Lower bounds from smaller clusters, for a biexciton with hole masses 10 and 1.5 and electron masses 5 and 1

Four point charges move in continuous three-dimensional space, with H = Σ pᵢ²/2mᵢ + Σᵢ<ⱼ qᵢqⱼ/rᵢⱼ and ħ = 1. Particles 1 to 4 have charges +1, −1, +1, −1 and masses 10, 5, 1.5, 1. E is the bottom of the spectrum, at zero total momentum. Labels such as 12 name groups of particles. Bound E by splitting H.

Bounds are rounded outwards (lower ones down, upper ones up), with the hydrogen molecules' inverse masses rounded down. Gaps, and percentages of them, come from the printed numbers.

If H is split into pieces, E is at least the sum of their ground energies. An attraction −g/r with kinetic energy νk²/2, where the momentum k is conjugate to the separation, has the ground energy −g²/(2ν). An isolated pair has ν = 1/mᵢ + 1/mⱼ:
attracting pairs | g | ν | energy alone
12 | 1 | 0.3 | −5/3
14 | 1 | 1.1 | −5/11
23 | 1 | 13/15 | −15/26
34 | 1 | 5/3 | −0.3

Drop the repulsions (13, 24) and divide each particle's kinetic energy equally among its attractions. Rounded down, the pairs get ν₁₂ = 0.15; ν₁₄ = 0.55; ν₂₃ = 13/30; ν₃₄ = 5/6, so E ≥ −½[1/0.15 + 1/0.55 + 1/(13/30) + 1/(5/6)] ≥ −5.9963. Better, particle 1 gives all to 12; 2 gives all to 12; 3 gives 0.83 to 23 and 0.17 to 34; 4 gives 0.56 to 14 and 0.44 to 34. Then ν₁₂ = 0.3; ν₁₄ = 0.56; ν₂₃ = ν₃₄ = 0.5533, and E ≥ −½[1/0.3 + 1/0.56 + 2 × 1/0.5533] ≥ −4.3669.

At zero total momentum p₁ can be eliminated, and any combination Σcₙpₙ with cⱼ − cᵢ = 1 (and c₁ = 0) is conjugate to the separation of i and j. A semidefinite program picks
k₁₂ = p₂ + 0.497p₃ + 0.307p₄, ν₁₂ = 0.29
k₁₄ = 0.047p₂ + 0.199p₃ + p₄, ν₁₄ = 0.743
k₂₃ = −0.102p₂ + 0.898p₃ + 0.202p₄, ν₂₃ = 0.645
k₃₄ = −0.022p₂ − 0.409p₃ + 0.591p₄, ν₃₄ = 0.865
To three decimals, Σνk² is 0.299p₂² + 0.766p₃² + 1.099p₄² + 0.2p₂·p₃ + 0.199p₂·p₄ + 0.2p₃·p₄, and twice the kinetic energy is 0.3p₂² + 0.767p₃² + 1.1p₄² + 0.2p₂·p₃ + 0.2p₂·p₄ + 0.2p₃·p₄. Unrounded, the latter minus the former is positive semidefinite. So E ≥ −½[1/0.29 + 1/0.743 + 1/0.645 + 1/0.865] ≥ −3.7504.

A triple can also keep part of a repulsion. Each takes a positive part of the kinetic form, which fixes its three ν (rounded here, with their shares of the isolated values; the rest of each is spent in triples that lack that pair). Its energy is at least inf (hφ)/φ for its Hamiltonian h and any φ > 0 (Barta). Here log φ is a polynomial of 255 terms in compactified distances, and Bernstein expansions verify the infimum. With optimized shares:
124: potential −0.5/r₁₂ − 0.85/r₁₄ + 0.83/r₂₄, with ν₁₂ = 0.1498 (50%), ν₁₄ = 0.4322 (39%), ν₂₄ = 0.2041 (17%). Its pair 14 alone would have −0.8358, and the triple is above −0.84149.
123: potential −0.5/r₁₂ − 0.85/r₂₃ + 0.85/r₁₃, with ν₁₂ = 0.1501 (50%), ν₂₃ = 0.4338 (50%), ν₁₃ = 0.1177 (15%). Its pair 12 alone would have −0.8328, and the triple is above −0.83879.
234: potential −0.15/r₂₃ − 0.53/r₃₄ + 0.17/r₂₄, with ν₂₃ = 0.2779 (32%), ν₃₄ = 0.8615 (52%), ν₂₄ = 0.1844 (15%). Its pair 34 alone would have −0.1630, and the triple is above −0.16424.
134: potential −0.15/r₁₄ − 0.47/r₃₄ + 0.15/r₁₃, with ν₁₄ = 0.4047 (37%), ν₃₄ = 0.7754 (47%), ν₁₃ = 0.0724 (9.4%). Its pair 34 alone would have −0.1424, and the triple is above −0.14500.
So E ≥ −0.84149 − 0.83879 − 0.16424 − 0.14500 ≥ −1.9896.

Alternatively, keep all six forces. At each distance R of its nuclei, a hydrogen molecule's electrons lie above the clamped curve W(R), which includes 1/R and is bounded below separately. Let −ε(s) be the resulting lower bound on the nuclear motion sk²/2 + W, so that ε(0) = 1.1746. Let 2 and 4 play the molecule's electrons, with an inverse mass of at least a = 0.2, and keep only the relative motion of 1 and 3, whose inverse masses, rounded down, add up to ν = 0.7666. Scaling gives s = ν/a ≥ 3.8, and E ≥ −ε/a = −1.0118/0.2 ≥ −5.0590. Better, give a share θ of the whole potential to this molecule, with a = 0.2, and the rest to a second, of opposite charges, in which 1 and 3 play the electrons, with inverse mass b = 0.1. What is left lets the nuclei vibrate with s = (0.7666 − 2b)/a ≥ 2.8 and (1.2 − 2a)/b ≥ 8. So E ≥ −1.0118θ²/a − 1.0118(1 − θ)²/b, whose maximum, near θ = 0.667, is at least −3.3727. The value ε = 1.0118 isn't set by the well, but is all that is proved about W beyond R = 170.

From above, the separately calculated fragments 12 + 34 give E ≤ −1.9666, which 200 correlated Gaussians don't improve. Relative to that energy:
pieces | E ≥ | gap | seconds
pairs, equal shares | −5.9963 | 205% | –
pairs, tuned shares | −4.3669 | 122% | –
pairs, mixed momenta | −3.7504 | 91% | 0.04
triples | −1.9896 | 1.2% | 100
one hydrogen molecule | −5.0590 | 157% | –
two hydrogen molecules | −3.3727 | 71% | –
Thus −1.9896 ≤ E ≤ −1.9666, from the row for triples. Triples close 99% of the gap that pairs leave.

The rest is uncertified. The triples' own trial energies add up to −1.9761, so up to about 59% of their gap comes from bounding them, and the rest from the splitting. With the repulsions dropped, the best triples would give about −3.67. The last column is the loss, relative to |E|, of the best splitting without that triple and its copies.
triple | loss without it
124 | 17%
123 | 24%
234 | 2.1%
134 | 1.8%